How far apart must charges 1 and −1.75 be to hold a σ electron?

In atomic units and in the continuum, h = −∇²/2 − 1/r₁ + 1.75/r₂, with the centres fixed R apart. Bound R*, the infimum of the R at which h has a negative level with angular momentum 0 about the axis.

Bounds within the proof are rounded outwards (lower ones down, upper ones up), with P's coefficients rounded down. Gaps come from the printed bounds.

1. A positive supersolution. Put ξ = (r₁ + r₂)/R, η = (r₂ − r₁)/R, y = 1/(ξ + 1), x = (1 − η)/2 and ψ = yˢe^(βη)P(x). Then hψ/ψ is a positive multiple of GP/P − f, with
f = s(s − 1) − 2s²y − 0.75Rξ and GP = x(1 − x)(4βP′ − 4β²P − P″) + (1 − 2x)((2β − 2.75R)P − P′).
By Barta's inequality, P > 0 and GP ≥ P·sup f prove h ≥ 0 at this angular momentum. That carries over to all smaller R, since in units of R the operator R²h is linear in R, and purely kinetic at R = 0. x runs over [0, 1], where a polynomial is nonnegative if its coefficients' running sums are. Each P below has positive running sums.
At R = 2.3, s = 2.4 gives f = 5.085 − 11.52y − 1.725/y ≤ 5.085 − 2√(11.52·1.725) ≤ −3.83. With β = 1.3, P = 1 has GP + 3.83P = 0.105 + 0.69x + 6.76x², with running sums 0.105, 0.795, 7.555.
At R = 2.7, s = 2.5 gives f = 5.775 − 12.5y − 2.025/y ≤ 5.775 − 2√(12.5·2.025) ≤ −4.28. With β = 2, P = 1 + 0.85x has GP + 4.28P = 0.005 + 0.07675x + 1.4225x² + 13.6x³, with running sums 0.005, 0.08175, 1.50425, 15.10425.
At R = 2.8, s = 2.5 gives f = 5.85 − 12.5y − 2.1/y ≤ 5.85 − 2√(12.5·2.1) ≤ −4.39. With β = 1.5, P = 1 − 0.31x − 0.5x² has GP + 4.39P = 0.0161x + 1.891x² + 3.01x³ − 4.5x⁴, with running sums 0, 0.0161, 1.9071, 4.9171, 0.4171.

2. A bound state at R = 3.4. Take e^(−1.24ξ)Y with Y = 1 + 2.8η + 3.7η² + 2η³. The volume element is (ξ² − η²)dξ dη. So for charges Z₁ and Z₂ and a decay rate w in ξ, ⟨h⟩ = 2⟨w²(ξ² − 1) + (1 − η²)Y′²/Y² − R(Z₁ + Z₂)ξ − R(Z₁ − Z₂)η⟩/(R²⟨ξ² − η²⟩), with separate averages over ξ and η. The weight e^(−2.48ξ) on ξ > 1 gives ⟨ξ⟩ = 87/62 and ⟨ξ²⟩ = 4097/1922. Also
Y² = 1 + 5.6η + 15.24η² + 24.72η³ + 24.89η⁴ + 14.8η⁵ + 4η⁶ and (1 − η²)Y′² = 7.84 + 41.44η + 80.52η² + 47.36η³ − 52.36η⁴ − 88.8η⁵ − 36η⁶.
The weight Y² has mean 40703/3500 on |η| < 1, and gives ⟨η⟩ ≈ 0.767445, ⟨η²⟩ ≈ 0.634725 and ⟨(1 − η²)Y′²/Y²⟩ = 66728/40703. So
⟨h⟩ ≈ 2(1.24²·1.13163 + 1.63939 + 2.55·1.40323 − 9.35·0.767445)/(3.4²(2.13163 − 0.634725)), and ⟨h⟩ ≤ −0.0251. The continuum starts at 0, so there is a level.

Result: 2.8 ≤ R* ≤ 3.4. Relative to the upper bound, 3.4, the gaps are 32.4% (degree 0), 20.6% (degree 1) and 17.6% (degree 2).

Second case. Bound R*, the infimum of the R at which h has a negative level with angular momentum 1 about the axis.

1. A positive supersolution. Put ξ = (r₁ + r₂)/R, η = (r₂ − r₁)/R, y = 1/(ξ + 1), x = (1 − η)/2 and ψ = ρe^(iφ)·yˢe^(βη)P(x), with ρ and φ cylindrical. Then hψ/ψ is a positive multiple of GP/P − f, with
f = s(s − 3) − 2s(s − 1)y − 0.75Rξ and GP = x(1 − x)(4βP′ − 4β²P − P″) + (1 − 2x)((4β − 2.75R)P − 2P′).
At R = 11, s = 5.6 gives f = 22.81 − 51.52y − 8.25/y ≤ 22.81 − 2√(51.52·8.25) ≤ −18.42. With β = 3, P = 1 has GP + 18.42P = 0.17 + 0.5x + 36x², with running sums 0.17, 0.67, 36.67.
At R = 12, s = 5.8 gives f = 25.24 − 55.68y − 9/y ≤ 25.24 − 2√(55.68·9) ≤ −19.53. With β = 3.5, P = 1 + 0.26x − 1.03x² has GP + 19.53P = 0.01 − 0.0022x + 2.8141x² + 52.91x³ − 50.47x⁴, with running sums 0.01, 0.0078, 2.8219, 55.7319, 5.2619.

2. A bound state at R = 14. Take ρe^(iφ)·e^(−2.65ξ)Y with Y = 1 + 20η + 90η² + 85η³. The prefactor is harmonic, so it only changes the weights. The weight (ξ² − 1)e^(−5.3ξ) on ξ > 1 gives ⟨ξ⟩ = 4699/3339 and ⟨ξ²⟩ ≈ 2.0621. Also
Y² = 1 + 40η + 580η² + 3770η³ + 11500η⁴ + 15300η⁵ + 7225η⁶ and (1 − η²)Y′² = 400 + 7200η + 42200η² + 84600η³ + 22425η⁴ − 91800η⁵ − 65025η⁶.
The weight (1 − η²)Y² has mean 60764/63 on |η| < 1, and gives ⟨η⟩ = 11127/15191, ⟨η²⟩ ≈ 0.56434 and ⟨(1 − η²)Y′²/Y²⟩ = 80490/15191. So
⟨h⟩ ≈ 2(2.65²·1.0621 + 5.2985 + 10.5·1.4073 − 38.5·0.73247)/(14²(2.0621 − 0.56434)), and ⟨h⟩ ≤ −0.00453.

Result: 12 ≤ R* ≤ 14. Relative to the upper bound, 14, the gaps are 21.4% (degree 0) and 14.3% (degree 2).